Bazley's bounds for two electrons on a 4-sphere, with truncated Coulomb repulsion

Two electrons on the surface of a 4-sphere in ℝ⁵ have H = −½(∇₁² + ∇₂²) + V, with V = 1/(0.5 + r) along the chord r, for unit radius. E is the second level of symmetry ³D°, whose states are functions of r times (x₁y₂ − x₂y₁)(z₁ + z₂) + (x₁z₂ − x₂z₁)(y₁ + y₂).

Bounds are rounded outwards (lower ones down, upper ones up). Gaps come from the printed numbers.

Write the state as f(r) times the free state with orbital momenta 1 and 2. On f, H = 7 + K + V, and means ⟨…⟩ have the weight r⁵(4 − r²)³ on [0, 2]. Here Krᵏ = ¼k(k + 12) rᵏ − k(k + 4) rᵏ⁻², so Kr² = −12 + 7r² and Kr⁴ = −32r² + 16r⁴. ⟨Krᵏ⟩ = 0 and ⟨r⟩ = 1280/1001 give ⟨r²⟩ = 12/7, ⟨r³⟩ = 1024/429, ⟨r⁴⟩ = 24/7, ⟨r⁵⟩ = 12288/2431, ⟨r⁶⟩ = 160/21, ⟨r⁷⟩ = 49152/4199, ⟨r⁸⟩ = 128/7 and ⟨r⁹⟩ = 65536/2261.

K has eigenfunctions f₀ = 1, f₁ = 1 − (7/12)r² and f₂ = 1 − (4/3)r² + (3/8)r⁴, at 0, 7 and 16, and ⟨f₁²⟩ = ⟨1 − (7/6)r² + (49/144)r⁴⟩ = 1 − 2 + 7/6 = 1/6 and ⟨f₂²⟩ = ⟨1 − (8/3)r² + (91/36)r⁴ − r⁶ + (9/64)r⁸⟩ = 1 − 32/7 + 26/3 − 160/21 + 18/7 = 1/21. If P projects on the first n, Schwarz's inequality gives Bazley's V ≥ P(PV⁻¹P)⁻¹P. K plus this smaller operator is an n × n matrix with all other levels untouched, so its levels are lower bounds. V⁻¹ = 0.5 + r needs
⟨f₀|0.5 + r|f₀⟩ = ⟨1/2 + r⟩ = 1/2 + 1280/1001 = 3561/2002
⟨f₀|0.5 + r|f₁⟩ = ⟨1/2 + r − (7/24)r² − (7/12)r³⟩ = 1/2 + 1280/1001 − 1/2 − 1792/1287 = −1024/9009
⟨f₁|0.5 + r|f₁⟩ = ⟨1/2 + r − (7/12)r² − (7/6)r³ + (49/288)r⁴ + (49/144)r⁵⟩ = 182123/612612
⟨f₀|0.5 + r|f₂⟩ = ⟨1/2 + r − (2/3)r² − (4/3)r³ + (3/16)r⁴ + (3/8)r⁵⟩ = −1280/153153
⟨f₁|0.5 + r|f₂⟩ = ⟨1/2 + r − (23/24)r² − (23/12)r³ + (83/144)r⁴ + (83/72)r⁵ − (7/64)r⁶ − (7/32)r⁷⟩ = −5120/171171
⟨f₂|0.5 + r|f₂⟩ = ⟨1/2 + r − (4/3)r² − (8/3)r³ + (91/72)r⁴ + (91/36)r⁵ − (1/2)r⁶ − r⁷ + (9/128)r⁸ + (9/64)r⁹⟩ = 494407/5819814.
Normalized, V⁻¹ ≈ [[1.779, −0.2784, −0.03830], [−0.2784, 1.784, −0.3358], [−0.03830, −0.3358, 1.784]], which is inverted before rounding.
For n = 2, inverting and adding K gives [[0.5763, 0.0900], [0.0900, 7.5747]], with second eigenvalue 4.0755 + √(3.4992² + 0.0900²) ≈ 7.576 < 16, so E − 7 ≥ 7.575.
For n = 3, inverting and adding K gives [[0.578, 0.096, 0.030], [0.096, 7.597, 0.114], [0.030, 0.114, 16.583]], with second eigenvalue 7.597 < 27, so E − 7 ≥ 7.596.

Rayleigh–Ritz in the same functions gives upper bounds. Here are the bounds on E − 7, with gaps relative to V's shift of this level, about 0.601.
n | lower | upper | gap
2 | 7.575 | 7.603 | 4.7%
3 | 7.5969 | 7.6010 | 0.68%
4 | 7.59985 | 7.60080 | 0.16%
8 | 7.600758 | 7.600779 | 0.0035%
16 | 7.60077856 | 7.60077881 | 4.2×10⁻⁵%
32 | 7.6007787981 | 7.6007787998 | 2.8×10⁻⁷%
Altogether 14.6007787981 ≤ E ≤ 14.6007787998.